Three lower bounds compared for a quartic single well

(a) A particle on the line has H = −d²/dx² + V with V = x⁴ − 2x (ħ²/2m = 1). E₀ is its lowest energy. Bound E₀ by a solvable potential, by a factorization and by Temple's inequality.
(b) As in (a), with V = 4x⁴ − 2x.

Bounds are rounded outwards (lower ones down, upper ones up). Gaps, percentages and ratios of misses come from the rounded numbers as printed.

(a) The harmonic potential V₀ = 36x²/25 − 216x/125 has levels eₙ = (6/5)(2n + 1) − 324/625. Since
  V − V₀ + 19/25 = x⁴ − 36x²/25 − 34x/125 + 19/25 = (x² − 4/5)² + (4/25)(x − 17/20)² + 11/2500 ≥ 0
min–max gives E₀ ≥ 426/625 − 19/25 = −49/625.

For real W(x), integrating ‖ψ′ + Wψ‖² by parts gives H = A†A + U, with A = d/dx + W and U = V + W′ − W². As A†A ≥ 0, E₀ ≥ inf U, and a number lies under U if the difference can be written with no negative term. With W = kx² + bx + a, U = (1 − k²)x⁴ − 2bkx³ − (2ak + b²)x² + (−2ab + 2k − 2)x + b − a², and inf U is largest near a = −0.634, b = 0.832 and k = 0.593. For W = 3x²/5 + 4x/5 − 3/5,
  W′ = 6x/5 + 4/5 and W² = 9x⁴/25 + 24x³/25 − 2x²/25 − 24x/25 + 9/25
  U = 16x⁴/25 − 24x³/25 + 2x²/25 + 4x/25 + 11/25
  U − 9/25 = (x − 1)²[(16/25)(x + 1/4)² + 1/25] ≥ 0
so E₀ ≥ 9/25 = 0.36.

Let E₁ be the next level. The harmonic potential V₀ = 64x²/25 − 256x/125 has levels eₙ = (8/5)(2n + 1) − 256/625. Since
  V − V₀ + 7/4 = x⁴ − 64x²/25 + 6x/125 + 7/4 = (x² − 13/10)² + (1/25)(x + 3/5)² + 57/1250 ≥ 0
min–max gives E₁ ≥ 2744/625 − 7/4 = 6601/2500 > 13/5. If E₁ ≥ ρ, then (H − E₀)(H − ρ) ≥ 0, so a state of mean energy η < ρ and variance σ² gives Temple's bounds η − σ²/(ρ − η) ≤ E₀ ≤ η.

For ψ = φ = e^(−(x − 1/2)²), (H − 1)ψ = (x⁴ − 4x² + 2x)φ. Averaging over the normalized φ², x is Gaussian with mean 1/2 and variance 1/4, so ⟨x⟩ = 1/2, ⟨x²⟩ = 1/2, ⟨x³⟩ = 1/2, ⟨x⁴⟩ = 5/8, ⟨x⁵⟩ = 13/16, ⟨x⁶⟩ = 19/16 and ⟨x⁸⟩ = 191/64. Then
  (ψ, (H − 1)ψ) = ⟨x⁴ − 4x² + 2x⟩ = 5/8 − 2 + 1 = −3/8
  ‖(H − 1)ψ‖² = ⟨x⁸ − 8x⁶ + 4x⁵ + 16x⁴ − 16x³ + 4x²⟩ = 191/64 − 19/2 + 13/4 + 10 − 8 + 2 = 47/64
so η = 1 − 3/8 = 5/8 and σ² = 47/64 − (3/8)² = 19/32. Thus E₀ ≥ 5/8 − (19/32)/(13/5 − 5/8) = 205/632 > 0.324.

So 0.360 ≤ E₀ ≤ 0.625, a gap of 15% of the zero-point energy (1.75). Numerically (uncertified) E₀ ≈ 0.5621. On the same scale the lower bounds −0.079, 0.360 and 0.324 miss it by 37%, 12% and 14%, and the upper by 3.6%. Here the factorization comes 0.2381/0.2021 ≈ 1.2 times closer than Temple's inequality.

(b) The harmonic potential V₀ = 25x²/9 − 50x/27 has levels eₙ = (5/3)(2n + 1) − 25/81. Since
  V − V₀ + 3/5 = 4x⁴ − 25x²/9 − 4x/27 + 3/5 = 4(x² − 3/8)² + (2/9)(x − 1/3)² + 83/6480 ≥ 0
min–max gives E₀ ≥ 110/81 − 3/5 = 307/405.

With W = kx² + bx + a, U = (4 − k²)x⁴ − 2bkx³ − (2ak + b²)x² + (−2ab + 2k − 2)x + b − a², and inf U is largest near a = −0.413, b = 1.50 and k = 0.653. For W = 4x²/5 + 8x/5 − 2/5,
  W′ = 8x/5 + 8/5 and W² = 16x⁴/25 + 64x³/25 + 48x²/25 − 32x/25 + 4/25
  U = 84x⁴/25 − 64x³/25 − 48x²/25 + 22x/25 + 36/25
  U − 19/20 = (84/25)(x² − 8x/21 − 3/8)² + (16/175)(x − 7/16)² + 11x²/525 ≥ 0
so E₀ ≥ 19/20 = 0.95.

The harmonic potential V₀ = 4x² − 2x has levels eₙ = 2(2n + 1) − 1/4. Since
  V − V₀ + 1 = 4x⁴ − 4x² + 1 = 4(x² − 1/2)² ≥ 0
min–max gives E₁ ≥ 23/4 − 1 = 19/4.

For ψ = φ = e^(−4(x − 1/4)²/3), (H − 2)ψ = (4x⁴ − 64x²/9 + 14x/9 + 2/9)φ. Averaging over the normalized φ², x is Gaussian with mean 1/4 and variance 3/16, so ⟨x⟩ = 1/4, ⟨x²⟩ = 1/4, ⟨x³⟩ = 5/32, ⟨x⁴⟩ = 23/128, ⟨x⁵⟩ = 83/512, ⟨x⁶⟩ = 107/512 and ⟨x⁸⟩ = 5455/16384. Then
  (ψ, (H − 2)ψ) = ⟨4x⁴ − 64x²/9 + 14x/9 + 2/9⟩ = 23/32 − 16/9 + 7/18 + 2/9 = −43/96
  ‖(H − 2)ψ‖² = ⟨16x⁸ − 512x⁶/9 + 112x⁵/9 + 4240x⁴/81 − 1792x³/81 − 20x²/27 + 56x/81 + 4/81⟩ = 5455/1024 − 107/9 + 581/288 + 6095/648 − 280/81 − 5/27 + 14/81 + 4/81 = 4429/3072
so η = 2 − 43/96 = 149/96 and σ² = 4429/3072 − (43/96)² = 5719/4608. Thus E₀ ≥ 149/96 − (5719/4608)/(19/4 − 149/96) = 11435/9824 > 1.163.

So 1.163 ≤ E₀ ≤ 1.553, a gap of 17% of the zero-point energy (2.23). Numerically (uncertified) E₀ ≈ 1.4771. On the same scale the lower bounds 0.758, 0.950 and 1.163 miss it by 32%, 24% and 14%, and the upper by 3.4%. Here Temple's inequality comes 0.5271/0.3141 ≈ 1.7 times closer than the factorization.